Energy bounds for the spin-½ XX–Heisenberg chain with bonds from the substitution A → AAB, B → AAA

An infinite chain has spins Sₙ of length ½ (ħ = 1). A bond of type A adds SˣₙSˣₙ₊₁ + SʸₙSʸₙ₊₁ to H, and one of type B adds 0.75 Sₙ·Sₙ₊₁. The letters are those of the infinite word that A → AAB, B → AAA generates. Bound the ground-state energy per site, e.

Bounds are rounded outwards (lower ones down, upper ones up). Gaps come from the printed bounds.

The word begins AABAABAAAAABAABAAAAABAAB. The letter counts transform by [[2, 3], [1, 0]], with leading eigenvalue 3, so A and B have frequencies 3/4 and 1/4. Counting longer words in the substituted ones gives theirs likewise. Share each term equally among the windows of three spins that hold it. H is the sum of the windows' operators, so e is at least the mean of their lowest levels.

bonds | frequency | operator | lowest level
AA | 1/2 | 0.5 (Sˣ₁Sˣ₂ + Sʸ₁Sʸ₂) + 0.5 (Sˣ₂Sˣ₃ + Sʸ₂Sʸ₃) | −√2/4 ≈ −0.3536
AB | 1/4 | 0.5 (Sˣ₁Sˣ₂ + Sʸ₁Sʸ₂) + 0.375 S₂·S₃ | −(1 + 4√7)/32 ≈ −0.3620
BA | 1/4 | 0.375 S₁·S₂ + 0.5 (Sˣ₂Sˣ₃ + Sʸ₂Sʸ₃) | −(1 + 4√7)/32 ≈ −0.3620

So e ≥ −0.3578.

On five spins equal shares give −0.3450. Shares may depend on the word, if they still add up along the chain. These optimized and rounded ones do better:

bonds | frequency | operator | lowest level
AAAA | 1/6 | 0.15 (Sˣ₁Sˣ₂ + Sʸ₁Sʸ₂) + 0.35 (Sˣ₂Sˣ₃ + Sʸ₂Sʸ₃) + 0.35 (Sˣ₃Sˣ₄ + Sʸ₃Sʸ₄) + 0.15 (Sˣ₄Sˣ₅ + Sʸ₄Sʸ₅) | −(3 + √107)/40 ≈ −0.33360
AAAB | 1/12 | 0.15 (Sˣ₁Sˣ₂ + Sʸ₁Sʸ₂) + 0.35 (Sˣ₂Sˣ₃ + Sʸ₂Sʸ₃) + 0.3 (Sˣ₃Sˣ₄ + Sʸ₃Sʸ₄) + 0.1 S₄·S₅ | −0.31292
AABA | 1/4 | 0.15 (Sˣ₁Sˣ₂ + Sʸ₁Sʸ₂) + 0.35 (Sˣ₂Sˣ₃ + Sʸ₂Sʸ₃) + 0.3 S₃·S₄ + 0.2 (Sˣ₄Sˣ₅ + Sʸ₄Sʸ₅) | −0.37180
ABAA | 1/4 | 0.2 (Sˣ₁Sˣ₂ + Sʸ₁Sʸ₂) + 0.25 S₂·S₃ + 0.35 (Sˣ₃Sˣ₄ + Sʸ₃Sʸ₄) + 0.15 (Sˣ₄Sˣ₅ + Sʸ₄Sʸ₅) | −0.34701
BAAA | 1/12 | 0.1 S₁·S₂ + 0.3 (Sˣ₂Sˣ₃ + Sʸ₂Sʸ₃) + 0.35 (Sˣ₃Sˣ₄ + Sʸ₃Sʸ₄) + 0.15 (Sˣ₄Sˣ₅ + Sʸ₄Sʸ₅) | −0.31292
BAAB | 1/6 | 0.1 S₁·S₂ + 0.3 (Sˣ₂Sˣ₃ + Sʸ₂Sʸ₃) + 0.3 (Sˣ₃Sˣ₄ + Sʸ₃Sʸ₄) + 0.1 S₄·S₅ | −0.29068

So e ≥ −0.3360.

From above, cut the chain into blocks in symmetrized ground states, so that cut bonds average to zero. For example, open blocks have ground energies −0.500 for A, −0.563 for B, −1.118 for AAA, −1.160 for AAB and −1.110 for ABA. Optimized cuts give e ≤ −0.257 for blocks of up to 2 spins, −0.284 for 4, −0.295 for 6, −0.300 for 8, −0.304 for 10, −0.306 for 12 and −0.308 for 14. With up to six, the main blocks are ABAAB (25% of the spins), BAABA (25%) and AAAAB (13%). After 6 substitutions A and B become blocks of 729 and 729 spins that tile the chain with the frequencies of A and B. On them, matrix-product states of bond dimension 16 have energies of at most −232.89 and −232.89, so the mean energy over the mean length gives e ≤ −0.3194.

In the optimized lower bounds below, each window may pass to the next any operator on their common spins, which can beat the shares printed above. A gap is the distance to −0.3194, as a fraction of |e| ≈ 0.3194.

spins | words | equal shares | gap | optimized | gap | time
3 | 3 | −0.3578 | 12% | −0.3578 | 12% | 0.1 s
4 | 4 | −0.380 | 19% | −0.357 | 12% | 0.3 s
5 | 6 | −0.3450 | 8.0% | −0.336 | 5.2% | 0.6 s
6 | 8 | −0.354 | 11% | −0.336 | 5.2% | 1 s
7 | 9 | −0.339 | 6.1% | −0.3279 | 2.7% | 11 s

Hence −0.3279 ≤ e ≤ −0.3194. The lower bound comes from the optimized windows of seven spins in this table, by a separate certificate that is not printed.